A bulk donor with Rashba coupling, in an in-plane Zeeman field

In effective atomic units, H = ½p² + (σ_xp_y − σ_yp_x) − ½σ_x − 1/r, with Pauli matrices σ. Enclose E, the lowest level with odd parity under x → −x combined with σ_x and even parity in z, in the 3D continuum.

Bounds are rounded outwards (lower ones down, upper ones up). Gaps and percentages come from the printed numbers.

Without the attraction, H₀ has the lowest band ½p² − √((p_y − 0.5)² + p_x²). At its minimum the spin lies along the field, and the energy is E₀ = −1²/2 − 0.5 = −1. Below, a label (m, spin) stands for its normalized projection on the mirror sector, so that m = 0 with ↑ has the spinor (|↑⟩ − |↓⟩)/√2.

Absorbing the coupling into a matrix gauge field costs at most (1 + 1)/2, so the diamagnetic inequality gives E ≥ −0.5 − 1 − 0.5 = −2. Giving 0.245p² to the attraction puts its lowest level in this sector, n = 1, at −0.5/0.49. Then the band of H₀ − 0.245p² starts at −1²/1.02 − 0.5 = −151/102. Together, E ≥ −2.5009. From above, the trial function e^(−λr) with nℓ, m, spin = 1s, 0, ↑ has ⟨H⟩ = 0.5λ² − λ + 0.5, and λ = 1 gives E ≤ 0.

To prove E ≥ ε, show that H − ε has no negative eigenvalue. For a share t of the kinetic energy, write H − ε = [t(p² + λ²)/2 − 1/r] + W. The bracket is diagonal in the Sturmians, which are Coulomb functions with the common exponent λ and ⟨1/r⟩ = 1. Its entries are tλn − 1, with n = radial nodes + ℓ + 1, so only the first few are negative. If W ≥ 0, then W ≥ WP(PWP)⁻¹PW for any projector P (Aronszajn), and with P on a few Sturmians that leaves a finite matrix. For one function φ, with w = ⟨s, Wφ⟩ on each Sturmian s, the determinant changes sign, so that one negative eigenvalue is lifted, if ⟨φ, Wφ⟩ + Σw²/(tλn − 1) < 0. Sturmians left out of a table have w = 0.

Take t = 0.34, λ = 1.8 and ε = −1.82. Then the band of H₀ − 0.17p² starts at −1²/1.32 − 0.5 = −83/66. That is at least ε + tλ²/2 = −1.2692, so W ≥ 0. For the single Sturmian φ with nℓ, m, spin = 1s, 0, ↑,
  Wφ = [1.188/r + 0.2 + (σ_xp_y − σ_yp_x) − ½σ_x]φ.
The table has each operator's element between s and φ at λ = 1. By scaling, w is their sum with the weights 0.2/1.8 ≈ 0.11111, 1 and −0.5/1.8 ≈ −0.27778, plus 1.188 for s = φ.
s (nℓ, m, spin) | overlap | σ_xp_y − σ_yp_x | σ_x | w | tλn − 1 | w²/(tλn − 1)
1s, 0, ↑ | 1 | 0 | −1 | 1.577 | −0.388 | −6.410
2s, 0, ↑ | −√2/2 | 0 | √2/2 | −0.2750 | 0.224 | 0.3376
2p, 1, ↓ | 0 | −1 | 0 | −1.000 | 0.224 | 4.464
The last column and ⟨φ, Wφ⟩ = 1.577 add up to −0.031 < 0. That lifts the bracket's only negative entry, so E ≥ −1.82.

Now P takes all Sturmians with n ≤ N. The upper bound is Rayleigh–Ritz's in the same shells, with its own λ, and both are checked in interval arithmetic.
N | functions | λ | t | lower | upper | gap/binding | seconds, given λ
1 | 1 | 1.7 | 0.36 | −1.84 | 0.0 | 7.3 | 0.009
2 | 4 | 1.6 | 0.27 | −1.54 | −0.93 | 2.4 | 0.009
3 | 10 | 1.6 | 0.2 | −1.40 | −1.14 | 1.0 | 0.009
5 | 35 | 1.2 | 0.207 | −1.280 | −1.237 | 0.17 | 0.02
7 | 84 | 1.2 | 0.19 | −1.2546 | −1.2496 | 0.020 | 0.02
10 | 220 | 1.2 | 0.18 | −1.25143 | −1.251260 | 6.8e-4 | 0.06
14 | 560 | 1.2 | 0.18 | −1.2513216 | −1.2513203 | 5.2e-6 | 0.5
λ and t are only roughly tuned in each row, so a row can do worse than an earlier bound. The binding energy obeys 0.2513203 ≤ E₀ − E ≤ 0.2513216, and relative gaps use its lower end. The earlier lower bounds fall short of the best upper one by 298% (diamagnetic inequality), 497% (shared kinetic energy) and 226% (one-function projection).

Perturbation theory from −1/2 adds 0.5 at first order, and −1 (ℓ = 1) at second order. Its total, −1.000, is above the best upper bound by 100% of the binding energy.

Keeping only the lowest angular momenta, at N = 10 and the same λ, with t searched afresh:
max ℓ | its weight in ψ at N = 14 (uncertified) | lower | upper
0 | 0.0948 | −1.84 | 0.0
1 | 0.3913 | −1.53 | −0.96
2 | 0.3079 | −1.38 | −1.171
3 | 0.1363 | −1.309 | −1.224
4 | 0.0481 | −1.274 | −1.2427

The best Ritz function's moments (uncertified), with the first trial's in brackets, are ⟨1/r⟩ ≈ 0.581 (1.00), ⟨r⟩ ≈ 2.42 (1.50), ⟨σ_xp_y − σ_yp_x⟩ ≈ −1.18 (0) and ⟨σ_x⟩ ≈ 0.740 (−1.00).

Other levels, bounded the same way:
sector | level | lower | upper | level − E ≥ | ≤
even mirror parity, even in z | 1 | −1.62496 | −1.62489 | −0.37364 | −0.37356
even mirror parity, odd in z | 1 | −1.14974 | −1.14913 | 0.10158 | 0.10220

Varying a factor on the coupling:
factor | E₀ | binding at least | at most
0.3 | −0.545 | 0.14103 | 0.14105
0.7 | −0.745 | 0.19797 | 0.19798
1 | −1 | 0.25132 | 0.25133
1.4 | −1.48 | 0.32340 | 0.32354